Anticommuting sets for a cluster–Ising model on an infinite decorated chain of three sites per cell

Each site has a spin ½ with Pauli matrices X, Y, Z, and a string is a product of these. H is the sum of h over all shifts of the site numbers by multiples of 3. Enclose the ground-state energy per cell, e₀, for
  (a) h = −Z₂X₄Z₆Z₈ − Z₁Z₃X₅Z₆Z₇ − Z₃Z₄Z₅X₆Z₈Z₉ − Z₁Z₃ − Z₁Z₅ − Z₂Z₃ − Z₂Z₄ − Z₃Z₅ − Z₃Z₆
  (b) h = −Z₂X₄Z₆Z₈ − Z₁Z₃X₅Z₆Z₇ − Z₃Z₄Z₅X₆Z₈Z₉ − 3X₁X₃ − 3X₁X₅ − 3X₂X₃ − 3X₂X₄ − 3X₃X₅ − 3X₃X₆
  (c) h = −3Z₂X₄Z₆Z₈ − 3Z₁Z₃X₅Z₆Z₇ − Z₃Z₄Z₅X₆Z₈Z₉ + 3Z₁Z₃ + Z₁Z₅ + 3Z₂Z₃ − Z₂Z₄ + Z₃Z₅ + 3Z₃Z₆

Bounds are rounded outwards (lower ones down, upper ones up). Percentages come from the rounded numbers as printed.

(a) Giving each term its own lowest eigenvalue, e₀ ≥ −9. After averaging the state over shifts, a string and its shifts have the same mean. These terms anticommute:
  Z₂X₄Z₆Z₈ with Z₂Z₄, Z₄Z₆, Z₄Z₈
  Z₁Z₃X₅Z₆Z₇ with Z₁Z₅, Z₃Z₅, Z₅Z₆, Z₅Z₇
  Z₃Z₄Z₅X₆Z₈Z₉ with Z₃Z₆, Z₄Z₆, Z₅Z₆, Z₆Z₈, Z₆Z₉
A sum Σ aP of mutually anticommuting strings squares to Σ a², so it is at least −√(Σ a²). Splitting the terms into such groups,
  −Z₂Z₄ − Z₂X₄Z₆Z₈ ≥ −√(1 + 1) = −√2
  −Z₁Z₅ − Z₁Z₃X₅Z₆Z₇ ≥ −√(1 + 1) = −√2
  −Z₃Z₆ − Z₃Z₄Z₅X₆Z₈Z₉ ≥ −√(1 + 1) = −√2
  −Z₁Z₃ − Z₂Z₃ − Z₃Z₅ ≥ −3 (term by term)
and e₀ ≥ −3 − 3√2 ≥ −7.2427.

Putting a = ⟨P⟩ gives Σ⟨P⟩² ≤ 1 on any such set. These inequalities can be added with weights, even where the sets overlap. The weighted sets
  1 × {Z₁Z₃X₅Z₆Z₇, Z₁Z₅}
  1 × {Z₁Z₃X₅Z₆Z₇, Z₃Z₅}
  1 × {Z₂X₄Z₆Z₈, Z₂Z₄}
  1 × {Z₂X₄Z₆Z₈, Z₄Z₆}
  1 × {Z₃Z₄Z₅X₆Z₈Z₉, Z₃Z₆}
  1 × {Z₃Z₄Z₅X₆Z₈Z₉, Z₅Z₆}
add up to 2⟨Z₂X₄Z₆Z₈⟩² + 2⟨Z₁Z₃X₅Z₆Z₇⟩² + 2⟨Z₃Z₄Z₅X₆Z₈Z₉⟩² + ⟨Z₁Z₃⟩² + ⟨Z₁Z₅⟩² + ⟨Z₂Z₃⟩² + ⟨Z₂Z₄⟩² + ⟨Z₃Z₅⟩² + ⟨Z₃Z₆⟩² ≤ 6. By Cauchy–Schwarz, with each squared coupling divided by its coefficient in that sum,
  ⟨h⟩² ≤ 6·(1/2 + 1/2 + 1/2 + 1 + 1 + 1 + 1 + 1 + 1) = 45,
so e₀ ≥ −3√5 ≥ −6.7083.

For an upper bound, take the state (unnormalized, with Z = 1 on ↑), repeated every three sites:
  |↑↓↓⟩ + |↓↑↓⟩ − |↓↓↑⟩ − 7|↓↓↓⟩ on sites 1, 3 and 5, with ⟨Z₁⟩ = ⟨Z₃⟩ = ⟨Z₅⟩ = −25/26, ⟨Z₁Z₃⟩ = ⟨Z₁Z₅⟩ = ⟨Z₃Z₅⟩ = 12/13, ⟨X₁Z₃Z₅⟩ = ⟨Z₁X₃Z₅⟩ = −7/26, ⟨Z₁Z₃X₅⟩ = 7/26
A term's mean is the product of its parts' means in the blocks. This gives ⟨h⟩ = −(−25/26)·(−7/26) − (7/26)·(−25/26)·(−25/26) − (12/13)·(−7/26)·(−25/26) − 12/13 − 12/13 − (−25/26)·(−25/26) − (−25/26)·(−25/26) − 12/13 − (−25/26)·(−25/26) ≤ −6.2896.

Hence −6.7083 ≤ e₀ ≤ −6.2896, a gap of 6.7% of the trial energy's depth below the spectrum's mean (at 0). A ring of 12 sites gives −6.393 (uncertified).

(b) Term by term, e₀ ≥ −21. These terms anticommute:
  Z₂X₄Z₆Z₈ with X₂X₃, X₂X₄, X₃X₆, X₄X₆, X₄X₈, X₅X₆, X₆X₉, X₈X₉, X₈X₁₀
  Z₁Z₃X₅Z₆Z₇ with X₁X₅, X₂X₃, X₃X₅, X₄X₆, X₅X₆, X₅X₇, X₆X₈, X₆X₉, X₇X₉, X₇X₁₁
  Z₃Z₄Z₅X₆Z₈Z₉ with X₁X₃, X₁X₅, X₂X₃, X₂X₄, X₃X₆, X₄X₆, X₅X₆, X₅X₇, X₆X₈, X₆X₉, X₇X₉, X₈X₁₀, X₉X₁₁, X₉X₁₂
  X₁X₅ with Z₅X₇Z₉Z₁₁
  X₂X₄ with Z₄Z₆X₈Z₉Z₁₀
  X₃X₅ with Z₅X₇Z₉Z₁₁
  X₃X₆ with Z₄Z₆X₈Z₉Z₁₀, Z₆Z₇Z₈X₉Z₁₁Z₁₂
Grouping the terms,
  −3X₁X₅ − Z₁Z₃X₅Z₆Z₇ ≥ −√(9 + 1) = −√10
  −3X₃X₆ − Z₂X₄Z₆Z₈ ≥ −√(9 + 1) = −√10
  −3X₆X₈ − Z₃Z₄Z₅X₆Z₈Z₉ ≥ −√(9 + 1) = −√10
  −3X₁X₃ − 3X₂X₃ − 3X₂X₄ ≥ −9 (term by term)
and e₀ ≥ −9 − 3√10 ≥ −18.4869.

The weighted sets
  1 × {Z₁Z₃X₅Z₆Z₇, X₁X₅}
  1 × {Z₁Z₃X₅Z₆Z₇, X₃X₅}
  1 × {Z₂X₄Z₆Z₈, X₂X₃}
  1 × {Z₂X₄Z₆Z₈, X₃X₆}
  1 × {Z₃Z₄Z₅X₆Z₈Z₉, X₁X₃}
  1 × {Z₃Z₄Z₅X₆Z₈Z₉, X₂X₄}
add up to 2⟨Z₂X₄Z₆Z₈⟩² + 2⟨Z₁Z₃X₅Z₆Z₇⟩² + 2⟨Z₃Z₄Z₅X₆Z₈Z₉⟩² + ⟨X₁X₃⟩² + ⟨X₁X₅⟩² + ⟨X₂X₃⟩² + ⟨X₂X₄⟩² + ⟨X₃X₅⟩² + ⟨X₃X₆⟩² ≤ 6. By Cauchy–Schwarz,
  ⟨h⟩² ≤ 6·(1/2 + 1/2 + 1/2 + 9 + 9 + 9 + 9 + 9 + 9) = 333,
so e₀ ≥ −3√37 ≥ −18.2483.

For an upper bound, take the uniform mixture with X₂X₃ = X₂X₄ = X₃X₅ = 1, repeated every three sites. Only products of the fixed strings have nonzero means, so ⟨Z₂X₄Z₆Z₈⟩ = ⟨Z₁Z₃X₅Z₆Z₇⟩ = ⟨Z₃Z₄Z₅X₆Z₈Z₉⟩ = 0, ⟨X₁X₃⟩ = ⟨X₁X₅⟩ = ⟨X₃X₆⟩ = 1. This gives ⟨h⟩ = −3 − 3 − 3 − 3 − 3 − 3 = −18.

Hence −18.2483 ≤ e₀ ≤ −18, a gap of 1.4% of the trial energy's depth below the spectrum's mean (at 0). A ring of 12 sites gives −18.040.

(c) Term by term, e₀ ≥ −19. These terms anticommute:
  Z₂X₄Z₆Z₈ with Z₂Z₄, Z₄Z₆, Z₄Z₈
  Z₁Z₃X₅Z₆Z₇ with Z₁Z₅, Z₃Z₅, Z₅Z₆, Z₅Z₇
  Z₃Z₄Z₅X₆Z₈Z₉ with Z₃Z₆, Z₄Z₆, Z₅Z₆, Z₆Z₈, Z₆Z₉
Grouping the terms,
  3Z₃Z₆ − Z₃Z₄Z₅X₆Z₈Z₉ ≥ −√(9 + 1) = −√10
  3Z₄Z₆ − 3Z₂X₄Z₆Z₈ ≥ −√(9 + 9) = −3√2
  3Z₅Z₆ − 3Z₁Z₃X₅Z₆Z₇ ≥ −√(9 + 9) = −3√2
  −Z₂Z₄ + Z₁Z₅ + Z₃Z₅ ≥ −3 (term by term)
and e₀ ≥ −3 − 6√2 − √10 ≥ −14.6476.

The weighted sets
  1 × {Z₁Z₃X₅Z₆Z₇, Z₁Z₅}
  2 × {Z₁Z₃X₅Z₆Z₇, Z₃Z₅}
  6 × {Z₁Z₃X₅Z₆Z₇, Z₅Z₆}
  2 × {Z₂X₄Z₆Z₈, Z₂Z₄}
  6 × {Z₂X₄Z₆Z₈, Z₄Z₆}
  1 × {Z₂X₄Z₆Z₈, Z₄Z₈}
  5 × {Z₃Z₄Z₅X₆Z₈Z₉, Z₃Z₆}
add up to 9⟨Z₂X₄Z₆Z₈⟩² + 9⟨Z₁Z₃X₅Z₆Z₇⟩² + 5⟨Z₃Z₄Z₅X₆Z₈Z₉⟩² + 6⟨Z₁Z₃⟩² + 2⟨Z₁Z₅⟩² + 6⟨Z₂Z₃⟩² + 2⟨Z₂Z₄⟩² + 2⟨Z₃Z₅⟩² + 5⟨Z₃Z₆⟩² ≤ 23. By Cauchy–Schwarz,
  ⟨h⟩² ≤ 23·(9/9 + 9/9 + 1/5 + 9/6 + 1/2 + 9/6 + 1/2 + 1/2 + 9/5) = 391/2,
so e₀ ≥ −√782/2 ≥ −13.9822.

For an upper bound, start from the uniform mixture with Z₃Z₆ = −1, Z₁Z₃X₅Z₆Z₇ = Z₂X₄Z₆Z₈ = 1, repeated every three sites. With c = cos θ and s = sin θ, U = exp(iθG/2) has U†PU = cP + i·sPG if P anticommutes with G. Apply U, with all its repeats, in turn for
  G = Z₂Y₄Z₈, c₁ = 21/29, s₁ = −20/29
  G = Z₁Y₅Z₆Z₇, c₂ = 4/5, s₂ = 3/5
Only products of the fixed strings have nonzero means in the starting state, so ⟨Z₂X₄Z₆Z₈⟩ = c₁ = 21/29, ⟨Z₁Z₃X₅Z₆Z₇⟩ = c₂ = 4/5, ⟨Z₃Z₄Z₅X₆Z₈Z₉⟩ = 0, ⟨Z₁Z₃⟩ = s₁ = −20/29, ⟨Z₁Z₅⟩ = ⟨Z₂Z₄⟩ = s₁s₂ = −12/29, ⟨Z₂Z₃⟩ = −s₂ = −3/5, ⟨Z₃Z₅⟩ = s₂ = 3/5, ⟨Z₃Z₆⟩ = −1. This gives ⟨h⟩ = −3·(21/29) − 3·(4/5) + 3·(−20/29) − 12/29 + 3·(−3/5) + 12/29 + 3/5 + 3·(−1) = −1572/145 ≤ −10.8413.

Hence −13.9822 ≤ e₀ ≤ −10.8413, a gap of 29% of the trial energy's depth below the spectrum's mean (at 0). A ring of 12 sites gives −10.960.